Contact forces on a line: energy bounds for ABC with masses 4 : 2 : 1

Particles on a continuous line, at zero total momentum, have H = Σpᵢ²/2mᵢ − Σgᵢⱼ δ(xᵢ − xⱼ), with ħ = 1, masses m_A = 4, m_B = 2 and m_C = 1, and couplings g_AC = −1, g_BC = 4 and g_AB = 1, 2 or 5. Bound the bottom E of the spectrum of ABC, and test its stability.

Bounds given as decimals are rounded outwards (lower ones down, upper ones up), and decimal values of ε down. Percentages come from the printed numbers.

Pairs. If the kinetic energy is shared out as Σaᵢⱼpᵢⱼ², with pᵢⱼ conjugate to xᵢ − xⱼ, each attractive pair contributes at least −g²/4a. With μ the reduced mass, the naive a = 1/(4μ) drops the pairs' overall motion, and Hall and Post's a = (mᵢ + mⱼ)/(2μΣm) does not. Their optimized version also mixes spectators' momenta into each pᵢⱼ (particles are numbered alphabetically). Percentages are gaps to the best upper bound, relative to its size.
For g_AB = 1, the attractive pairs AB and BC get a = (3/16, 3/8) and E ≥ −4/3 − 32/3 = −12 (124%), or a = (9/28, 9/28) and E ≥ −7/9 − 112/9 = −119/9 (147%). With p₁₂ = (p₁ − p₂)/2 − (53/134)p₃ and p₂₃ = (p₂ − p₃)/2 + (5/24)p₁, the shares can be a = (0.3107, 0.7465), rounded down, and E ≥ −6.163 (15%).
For g_AB = 2, the attractive pairs AB and BC get a = (3/16, 3/8) and E ≥ −16/3 − 32/3 = −16 (131%), or a = (9/28, 9/28) and E ≥ −28/9 − 112/9 = −140/9 (125%). With p₁₂ = (p₁ − p₂)/2 − (17/70)p₃ and p₂₃ = (p₂ − p₃)/2 + (11/40)p₁, the shares can be a = (0.3378, 0.7271), rounded down, and E ≥ −8.462 (22%).
For g_AB = 5, the attractive pairs AB and BC get a = (3/16, 3/8) and E ≥ −100/3 − 32/3 = −44 (113%), or a = (9/28, 9/28) and E ≥ −175/9 − 112/9 = −287/9 (55%). With p₁₂ = (p₁ − p₂)/2 and p₂₃ = (p₂ − p₃)/2 + (95/238)p₁, the shares can be a = (0.3683, 0.6555), rounded down, and E ≥ −23.08 (12%).

Orderings. Cut space into the orderings of the particles, and split each contact's g into shares y and y′ for the two orderings that meet there. In one ordering, give the particles numbers u that step up by y from left to right. Completing the squares |∂ᵢΨ + 2mᵢuᵢΨ|², with Σmu shifted to 0, absorbs those shares and leaves the energy ε = −2[Σmu² − (Σmu)²/Σm], so E ≥ min ε. One choice is y = g/2. Another is Barta's, 2mᵢuᵢ = −∂ᵢ ln ψ for ψ = exp(−Σκᵢⱼ|xᵢ − xⱼ|) with κ = μg, and then ε is ψ's local energy. Mirror images are counted together.
For g_AB = 1, κ = 4/3 (AB), −4/5 (AC) and 8/3 (BC).
ordering | ε for y = g/2 | 2mu from ψ | its ε
ABC | −10 | −8/15, −4/3, 28/15 | −20/9
ACB | −54/7 | −8/15, −52/15, 4 | −452/45
BAC | −6/7 | −4, 32/15, 28/15 | −284/45
Halving is limited by ABC, where u = (0, 1/2, 5/2) and E ≥ −2[27/4 − (7/2)²/7] = −10 (87%). Barta's choice is limited by ACB, and gives E ≥ −452/45 (88%).
For g_AB = 2, κ = 8/3 (AB), −4/5 (AC) and 8/3 (BC).
ordering | ε for y = g/2 | 2mu from ψ | its ε
ABC | −104/7 | −28/15, 0, 28/15 | −98/45
ACB | −54/7 | −28/15, −52/15, 16/3 | −122/9
BAC | −19/7 | −16/3, 52/15, 28/15 | −466/45
Halving is limited by ABC, where u = (0, 1, 3) and E ≥ −2[11 − 5²/7] = −104/7 (115%). Barta's choice is limited by ACB, and gives E ≥ −122/9 (96%).
For g_AB = 5, κ = 20/3 (AB), −4/5 (AC) and 8/3 (BC).
ordering | ε for y = g/2 | 2mu from ψ | its ε
ABC | −278/7 | −88/15, 4, 28/15 | −452/45
ACB | −54/7 | −88/15, −52/15, 28/3 | −1444/45
BAC | −118/7 | −28/3, 112/15, 28/15 | −1372/45
Halving is limited by ABC, where u = (0, 5/2, 9/2) and E ≥ −2[131/4 − (19/2)²/7] = −278/7 (93%). Barta's choice is limited by ACB, and gives E ≥ −1444/45 (56%).

Best shares. Maximizing min ε, with y + y′ ≥ g at each contact, is a convex problem, whose solution is rounded here. The last column compares its multipliers with the orderings' probabilities in the best one-term trial state, each rounded so that they add up to 1. For g_AB = 1:
ordering | y | ε | probability
ABC | −0.33, 1.97 | −5.541 | 0.433 / 0.494
ACB | −1.26, 2.03 | −5.525 | 0.443 / 0.493
BAC | 1.33, 0.26 | −5.566 | 0.124 / 0.013
So E ≥ −5.566, and with six decimals in y, E ≥ −5.537 (3.4%, 0.05 s).
For g_AB = 2:
ordering | y | ε | probability
ABC | 0.45, 1.7 | −7.398 | 0.375 / 0.490
ACB | −1.22, 2.3 | −7.390 | 0.340 / 0.265
BAC | 1.55, 0.22 | −7.337 | 0.285 / 0.245
So E ≥ −7.398, and with six decimals in y, E ≥ −7.378 (6.7%, 0.01 s).
For g_AB = 5:
ordering | y | ε | probability
ABC | 2.3, 0.5 | −21.20 | 0.391 / 0.475
ACB | −1.14, 3.5 | −21.22 | 0.184 / 0.138
BAC | 2.7, 0.14 | −21.30 | 0.425 / 0.387
So E ≥ −21.30, and with six decimals in y, E ≥ −21.25 (3.1%, 0.01 s).

Upper bounds. The state exp(−Σ c × gap between neighbours) is continuous if each rate c depends only on the two groups that the gap separates, and an ordering then has weight Π1/c, as does its mirror image.
For g_AB = 1, ψ has c = 8/15 (A|BC), 4 (B|AC) and 28/15 (C|AB), and the weighted mean of its ε gives E ≤ −218/45. Rates (0.072, 2.7, 2.7) give −5.331, and a sum of six such terms gives −5.357 (0.9 s).
For g_AB = 2, ψ has c = 28/15 (A|BC), 16/3 (B|AC) and 28/15 (C|AB), and the weighted mean of its ε gives E ≤ −6.203. Rates (2.4, 4.8, 2.6) give −6.733, and a sum of six such terms gives −6.917 (0.4 s).
For g_AB = 5, ψ has c = 88/15 (A|BC), 28/3 (B|AC) and 28/15 (C|AB), and the weighted mean of its ε gives E ≤ −1169/60. Rates (7, 8.6, 2.5) give −20.29, and a sum of six such terms gives −20.61 (1.4 s).

Result. The same method bounds the fragments, whose energies are the break-up thresholds. For g_AB = 1, −5.537 ≤ E ≤ −5.357. The thresholds obey E(BC) ≥ −16/3, E(AB) ≥ −2/3 and E(AC) ≥ 0, so ABC is stable by at least 0.023. For g_AB = 2, −7.378 ≤ E ≤ −6.917. The thresholds obey E(BC) ≥ −16/3, E(AB) ≥ −8/3 and E(AC) ≥ 0, so ABC is stable by at least 1.5. For g_AB = 5, −21.25 ≤ E ≤ −20.61. The thresholds obey E(AB) ≥ −50/3, E(BC) ≥ −16/3 and E(AC) ≥ 0, so ABC is stable by at least 3.9.